Local-energy lower bounds in the S sector of charges −2, −1, +2 with masses 6, 1, 6

Particles 1, 2 and 3 have charges −2, −1, +2 and masses 6, 1, 6, and move in continuous space. With ħ = 1,
H = p₁²/12 + p₂²/2 + p₃²/12 − 4/r₁ − 2/r₂ + 2/r₁₂,
where r₁ and r₂ are measured from particle 3 and p₃ = −p₁ − p₂.
The S sector has L = 0 and even parity. Its continuum starts at E∞ = −24, the 1s energy of the pair (1, 3), whose reduced mass is 3. Bound the bottom E₁ of its spectrum from below without knowing any higher level, with gaps relative to |E∞|.

Bounds are rounded outwards (lower ones down, upper ones up). Gaps come from the printed numbers, as does the final percentage, which is rounded up.

Barta's inequality. Take φ = exp(−S), which needn't be normalizable. Writing ψ = φf gives ⟨H⟩ = ∫ |φ|² Σᵢ|∇ᵢf|²/(2mᵢ) + ⟨Hφ/φ⟩, so E₁ is at least the infimum of the local energy Hφ/φ = V + Σᵢ(ΔᵢS − |∇ᵢS|²)/(2mᵢ). The poles of the potential V cancel if S's slope in each distance is exactly that pair's reduced mass times its attraction, here 3 × 4, (6/7) × 2 and −(6/7) × 2. That gives S₀ = 12r₁ + (12/7)r₂ − (12/7)r₁₂ and, with θᵢ the angle at particle i,
Hφ/φ = −192/7 + (24/7) cos θ₁ + (144/49) cos θ₂ − (24/7) cos θ₃.
This is least on a straight line, since a stationary triangle would need all three cosines' coefficients to share a strict sign. With particle 1, 2 or 3 in the middle it is −1536/49, −1488/49 or −864/49, so E₁ ≥ −1536/49. Dropping the repulsion and p₃² gives −50, which is worse. From above, 111 Hylleraas terms reach only −23.999876, so the bound is E₁ ≤ E∞ ≤ −24.000000.

Cubic corrections. Take S = S₀ + P/(ℓ² + r₁² + r₂²) with ℓ = 0.2, where the cubic P leaves those slopes unchanged wherever two particles meet. Hφ/φ is concave in P, so the best P solves a convex problem. Its terms were dropped one at a time, always the one least missed on a sample of triangles. The table admits them in the reverse order, and gives the best bound so far:
term added | E₁ ≥ | gap/|E∞|
r₂(r₁² − r₁₂²) | −1536/49 | 0.31
r₂² | −31.04 | 0.29
r₁³ | −28.28 | 0.18
[r₁r₂(r₁ + r₂ − r₁₂) + r₁₂(r₁² + r₂²)/2] | −27.35 | 0.14
r₂³ | −25.91 | 0.080
r₁(r₂² − r₁₂²) | −25.71 | 0.071
r₁₂³ | −24.657 | 0.027
r₁² | −24.219 | 0.0091
r₁₂² | −24.204 | 0.0085
r₁₂(r₁² − r₂²) | −24.153 | 0.0064
With all the terms, ℓ = 0.5 gives −24.325, ℓ = 1 gives −25.01 and ℓ = 3 gives −27.27.

Certificates. Clearing denominators turns Hφ/φ − E into a polynomial of degree 11, and its Bernstein coefficients are checked to be nonnegative on boxes of size and shape that cover all triangles, however large. With P's coefficients rounded, which can cost a little,
P = 0.22r₂² − 3.15r₁³ − 1.56r₂(r₁² − r₁₂²) proves E₁ ≥ −28.28;
P = 0.13r₂² − 1.9r₁³ − 0.69r₂³ − 1.1r₂(r₁² − r₁₂²) + 0.38[r₁r₂(r₁ + r₂ − r₁₂) + r₁₂(r₁² + r₂²)/2] proves E₁ ≥ −25.98;
P = 0.7441r₁² + 0.3303r₂² − 3.423r₁³ − 1.066r₂³ − 0.5352r₁₂³ − 0.9775r₁(r₂² − r₁₂²) − 1.477r₂(r₁² − r₁₂²) + 1.234[r₁r₂(r₁ + r₂ − r₁₂) + r₁₂(r₁² + r₂²)/2] proves E₁ ≥ −24.229. On a few triangles, the local energy of S₀ compares as follows with that for the last P, whose three parts use the unrounded slopes:
r₁, r₂, r₁₂ | Hφ/φ for S₀ | S's three slopes | V | terms linear in S | quadratic term | Hφ/φ
0.07, 0.14, 0.07 | −31.35 | 12.6, 1.93, −1.19 | −42.85714 | 55.64556 | −33.55427 | −20.76585
0.07, 0.14, 0.21 | −17.63 | 12.8, 2.58, −0.973 | −61.905 | 76.643 | −21.483 | −6.745
0.07, 0.35, 0.42 | −17.63 | 12.2, 1.17, −0.180 | −58.0952 | 59.5449 | −22.6153 | −21.1656
0.14, 0.07, 0.07 | −30.37 | 11.7, 1.96, −1.27 | −28.57 | 37.70 | −29.90 | −20.77
0.14, 0.7, 0.7 | −24.55 | 11.8, 0.403, 0.189 | −28.57 | 28.34 | −23.63 | −23.86
0.21, 0.28, 0.35 | −23.02 | 10.7, 1.48, −0.240 | −20.48 | 18.21 | −19.86 | −22.13
0.28, 0.35, 0.07 | −31.35 | 10.5, 1.43, −1.27 | 8.57 | −3.54 | −23.30 | −18.27
0.35, 0.14, 0.28 | −27.40 | 9.00, 2.22, −0.568 | −18.57 | 24.56 | −18.33 | −12.34

What holds the cubic bound down at ℓ = 0.2. The dual optimum (uncertified) is a distribution over the triangles where Hφ/φ is least. Each row merges nearby triangles and shows the heaviest:
weight | r₁, r₂, r₁₂
38% | 0.136, 0.433, 0.497
21% | infinitely large, as ≈ 0 : 1.00 : 1.00 (flat)
21% | ≈ 0, 0.658, 0.658 (flat)
19% | infinitely large, as 1.00 : 0.87 : 0.13 (flat)
1% | 0.177, ≈ 0, 0.177 (flat)
< 1% | all others

Higher degrees. Take S = S₀ + P/(ℓ² + r₁² + r₂²)ⁿ, with P of degree 2n + 1 and ℓ from a coarse scan:
n | coefficients | ℓ | E₁ ≥ | gap/|E∞| | seconds
1 | 10 | 0.2 | −24.153 | 0.0064 | 1
2 | 40 | 0.5 | −24.000241 | 1.0e-5 | 10
At n = 2 the search stopped at its tolerance, 1e-5 of the energy.
So −24.000241 ≤ E₁ ≤ −24.000000. That doesn't decide whether particle 2 binds, but any binding is under 0.0011% of |E∞|.